An electron in a hard sphere with a cubic field, a square-planar field and a magnetic field

In atomic units and without spin, H = ½(p + A)² + 40(x⁴ + y⁴ + z⁴ − 3x²y² − 3y²z² − 3z²x²) + 20(x⁴ − 6x²y² + y⁴), with A = 2(−y, x, 0), in the continuum ball r < 1, with ψ = 0 at its wall. Enclose E, the lowest level with L_z ≡ 3 mod 4 and odd parity in z. Levels are counted within that sector.

Bounds are rounded outwards (lower ones and floors down, upper ones up). Gaps come from the printed numbers.

Split off U = 40(x⁴ + y⁴ + z⁴ − 3x²y² − 3y²z² − 3z²x²) + 20(x⁴ − 6x²y² + y⁴) + 2(x² + y²), which is at least −80/3 − 20 = −140/3 in the ball. The rest, including 2L_z, separates, and local energies bound its first levels:
level | orbital (m) | at least | with U = −140/3
1 | 3d (−1) | 14.60 | −32.07
2 | 5g (−1) | 31.47 | −15.20
3 | 4d (−1) | 39.35 | −7.32
4 | 5g (3) | 39.47 | −7.20
5 | 7i (−5) | 45.25 | −1.42
6 | 7i (−1) | 53.25 | 6.58
7 | 7i (3) | 61.25 | 14.58
8 | 6g (−1) | 66.50 | 19.83
9 | 9l (−5) | 71.80 | 25.13
10 | 5d (−1) | 73.92 | 27.25
11 | 6g (3) | 74.50 | 27.83
12 | 9l (−1) | 79.80 | 33.13

Try f = r²(1 − r)Y(2, −1), where Y(ℓ, m) are normalized spherical harmonics with Condon–Shortley signs.
  (x⁴ + y⁴ + z⁴ − 3x²y² − 3y²z² − 3z²x²)Y(2, −1) = r⁴[−(4/21)Y(2, −1) − (5√42/231)Y(4, 3) + (5√6/231)Y(4, −1) + (0.033693)Y(6, 3) + (5√455/429)Y(6, −1) + (5√30030/6006)Y(6, −5)], and ⟨r⁴⟩ = 42/143.
  (x⁴ − 6x²y² + y⁴)Y(2, −1) = r⁴[−(8√42/231)Y(4, 3) + (4√182/1001)Y(6, 3) + (4√30030/3003)Y(6, −5)], and ⟨r⁴⟩ = 42/143.
  (x² + y²)Y(2, −1) = r²[(4/7)Y(2, −1) − (2√6/21)Y(4, −1)], and ⟨r²⟩ = 28/55.
With ⟨½p²⟩ = 18, E ≤ 18 − 2 − 320/143 + 32/55 ≤ 14.35, and the variance is 149.2. Temple's bound E ≥ ⟨H⟩ − variance/(ρ − ⟨H⟩) needs a floor ρ under level 2 but above ⟨H⟩, and −15.20 is too low.

To raise it, replace U by sU − (140/3)(1 − s), so that every level rises with s. A floor ρ for one level then stays valid at larger s. There, each negative root of (H − ρ)v = μ(H − ρ)²v in a basis gives a floor ρ + 1/μ for one of the levels below (Lehmann). With 168 polynomials, and each s chosen beforehand from their Ritz values:
s | floor used | new floors, from level 1 | seconds, given the matrices
0.1 | 33.13 for level 12 | −27.52, −10.40, −2.93, −2.52, 3.18, 11.46, 19.19, 24.61, 29.62, 31.74, 32.44 | 0.01
0.2 | 29.62 for level 9 | −23.00, −5.66, 1.39, 2.18, 7.77, 16.29, 23.80, 29.36 | 0.01
0.3 | 29.36 for level 8 | −18.50, −0.97, 5.72, 6.85, 12.37, 21.07, 28.41 | 0.009
0.45 | 28.41 for level 7 | −11.77, 5.97, 12.23, 13.83, 19.27, 28.15 | 0.009
0.6 | 28.15 for level 6 | −5.08, 12.77, 18.77, 20.74, 26.17 | 0.009
0.7 | 26.17 for level 5 | −0.65, 17.24, 23.15, 25.32 | 0.009
0.8 | 23.15 for level 3 | 3.77, 21.65 | 0.008
With ρ = 21.65 as the floor for level 2, the single function f gives about 14.344 − 149.2/7.306, so E ≥ −7. Three orthogonal functions, each normalized, do better:
function | row of H | row of H² | coefficient
r²(1 − r)Y(2, −1) | 14.344, 5.336, −3.441 | 354.96, 703.47, −241.80 | 15
r²(1 − r)(r − 7/10)Y(2, −1) | 5.336, 44.529, −2.801 | 703.47, 3609.97, −363.74 | −3
r⁴(1 − r)Y(4, 3) | −3.441, −2.801, 42.738 | −241.80, −363.74, 2735.97 | 1
That mixture has ⟨H⟩ ≈ 3104.235/235 ≈ 13.210, ⟨H²⟩ ≈ 46707.84/235 ≈ 198.76 and variance 24.3, so 10.3 ≤ E ≤ 13.3.

Lehmann's lower bound is Temple's for the best mixture. Here it and Ritz's upper bound use polynomials in r, x, y and z that vanish at the wall, and Δ ≈ 17.8 is the distance to level 2.
degree | functions | Lehmann from 21.65 | Ritz | gap/Δ | seconds, given the matrices
3 | 1 | −7 | 15 | 1.2 | 0.003
4 | 2 | 10.0 | 13.5 | 0.20 | 0.003
5 | 5 | 10.5 | 13.1 | 0.15 | 0.003
6 | 8 | 10.9 | 13.1 | 0.12 | 0.003
7 | 14 | 11.4 | 12.7 | 0.073 | 0.003
9 | 30 | 12.44 | 12.56 | 0.0067 | 0.004
11 | 55 | 12.506 | 12.547 | 0.0023 | 0.005
13 | 91 | 12.5431 | 12.5448 | 9.6e-5 | 0.008
16 | 168 | 12.544673 | 12.544732 | 3.3e-6 | 0.02
The first floor, −15.20, is below E itself.

The best function has ⟨x⁴ + y⁴ + z⁴ − 3x²y² − 3y²z² − 3z²x²⟩ ≈ −0.0749 (f has −0.0559), ⟨x⁴ − 6x²y² + y⁴⟩ ≈ −0.0294 (f has 0) and ⟨x² + y²⟩ ≈ 0.279 (f has 0.291), and its largest weights are 0.9717 on Y(2, −1), 0.0129 on Y(4, 3), 0.0096 on Y(6, −5), 0.0033 on Y(6, −1) and 0.0022 on Y(4, −1) (uncertified).

Scaling the applied fields:
factor | steps in s | level 2's floor before | after | lower | upper
0.1 | 1 | 28.60 | 33.25 | 16.2342 | 16.2343
0.3 | 2 | 18.87 | 32.76 | 15.4632 | 15.4633
0.7 | 7 | −0.60 | 31.54 | 13.8390 | 13.8391
1 | 7 | −15.20 | 21.65 | 12.5446 | 12.5448
At factor 1.3 no bound was found.